Certifying the spin gap of the anion of benzothiophene in the Hubbard model

The neutral parent is C₈H₆S, with the SMILES c1ccc2sccc2c1. Its nine heavy atoms, numbered in that order, have one π orbital each, and the 10 bonds are 1–2–…–9, 1–9 and 4–8. The Hamiltonian is H = −t Σ hᵢⱼ + Σ εᵢnᵢ + U Σ nᵢ↑nᵢ↓, where hᵢⱼ = Σσ (c†ᵢσ cⱼσ + h.c.) hops along a bond. Here t = 1 and U = 3, so energies are in units of t. The site energy εᵢ is −2.5 on sulfur 5, and 0 elsewhere.

For 11 π electrons in this finite lattice model, E(S) is the lowest energy with total spin S. Which spin lies lowest, and by how much?

Bounds are rounded outwards (lower ones down, upper ones up). Gaps and percentages come from the rounded numbers.

The Hückel levels are −3.2690, −1.9501, −1.3565, −0.8884, −0.6153, 0.8336, 1.1226, 1.4696 and 2.1536, so 11 free electrons leave an open shell, with one in the orbital at 0.8336. Atom by atom, the frontier orbital is (0.10, 0.39, −0.43, −0.03, 0.16, −0.51, 0.26, 0.29, −0.47) at 0.8336.

S | multiplets | free electrons | E(S) ≤ (numerical eigenvector)
1/2 | 6,048 | −15.33 | −6.094
3/2 | 3,780 | −13.59 | −4.921
5/2 | 720 | −11.23 | −3.625
7/2 | 36 | −7.72 | −1.719

The trial states suggest Δ = E(3/2) − E(1/2) ≈ 1.173, but a positive lower bound on Δ needs a lower bound on E(3/2) above −6.094. We minimize ⟨H⟩ over moments for which ⟨A†B⟩ is a positive semidefinite matrix, and verify the dual solution in interval arithmetic. The sector enters as ⟨A†Z⟩ = 0 for Z = Σnᵢ − 11 and the total Sᶻ − S and S⁺, which annihilate a multiplet's top state. Rung 0 draws A and B from 1, cᵢσ, nᵢ, nᵢ↑nᵢ↓, cᵢ↑cᵢ↓ and the spins Sᵢ, and each later rung adds a family, all together with adjoints, spin-rotated images and i ↔ j.

rung | added | moments | seconds | E(1/2) ≥ | E(3/2) ≥ | Δ ≥ | Δ ≤
0 | – | 495 and 495 | 0.5 | −9.325 | −7.586 | −1.492 | 4.404
1 | nᵢ↓cᵢ↑ on the 9 atoms | 711 and 711 | 0.9 | −6.809 | −5.839 | 0.255 | 1.888
2 | Sᶻᵢcⱼ↑ + S⁻ᵢcⱼ↓ on the 10 bonds | 1644 and 1644 | 5.7 | −6.401 | −5.363 | 0.731 | 1.480
3 | c†ᵢσ cⱼσ′ and cᵢσ cⱼσ′ on the 10 bonds | 2907 and 2907 | 29 | −6.383 | −5.347 | 0.747 | 1.462
4 | nᵢcⱼ↑ on the 10 bonds | 4287 and 4287 | 81 | −6.346 | −5.290 | 0.804 | 1.425

Rung 1 is the first to prove Δ > 0, and the last bracket is 53% as wide as the expected gap. For the other spins, rung 0 without the condition on S⁺ gives E(S) ≥ −5.230 for all S ≥ 5/2. So the ground state is a doublet, and these bounds put every other spin at least 0.804 higher. The differences of each rung's two lower bounds, 0.970, 1.038, 1.036 and 1.056 from rung 1 on, are only estimates. At rung 2, a rotation-invariant mixture with only ⟨S²⟩ ≥ 15/4 has 825 moments and gives E(3/2) ≥ −6.454, a loss of 1.091. Keeping Sᶻ = 3/2 but dropping the condition on S⁺ gives −5.364, a loss of 0.001.

Some uncertified moments at rung 4, beside the trial states', are:

moment | S = 1/2, optimum | S = 1/2, trial | S = 3/2, optimum | S = 3/2, trial
⟨Sᶻ₁⟩ | 0.030 | −0.035 | 0.173 | 0.156
⟨Sᶻ₂⟩ | 0.073 | 0.085 | 0.167 | 0.105
⟨Sᶻ₃⟩ | 0.088 | 0.138 | 0.173 | 0.162
⟨Sᶻ₄⟩ | 0.032 | −0.034 | 0.158 | 0.172
⟨Sᶻ₅⟩ | 0.015 | 0.009 | 0.059 | 0.069
⟨Sᶻ₆⟩ | 0.103 | 0.134 | 0.293 | 0.345
⟨Sᶻ₇⟩ | 0.006 | −0.016 | 0.191 | 0.217
⟨Sᶻ₈⟩ | 0.038 | 0.048 | 0.064 | −0.025
⟨h₁₂⟩ | 1.132 | 1.227 | 0.948 | 1.110
⟨h₁₉⟩ | 1.107 | 1.135 | 0.845 | 0.690
⟨h₂₃⟩ | 1.026 | 0.918 | 0.933 | 0.977
⟨h₃₄⟩ | 1.071 | 1.104 | 0.912 | 0.897
⟨h₄₅⟩ | 0.680 | 0.739 | 0.558 | 0.447
⟨h₄₈⟩ | 0.954 | 1.044 | 0.846 | 0.941
⟨h₅₆⟩ | 0.700 | 0.706 | 0.648 | 0.635
⟨h₆₇⟩ | 1.239 | 1.262 | 0.692 | 0.536
electrons per orbital at −0.6153 | 1.855 | 1.903 | 1.278 | 1.105
electrons per orbital at 0.8336 | 0.829 | 0.998 | 0.942 | 0.918
electrons per orbital at 1.1226 | 0.333 | 0.137 | 0.756 | 0.947
electrons per orbital at 1.4696 | 0.141 | 0.129 | 0.379 | 0.255
electrons per orbital at 2.1536 | 0.084 | 0.088 | 0.116 | 0.113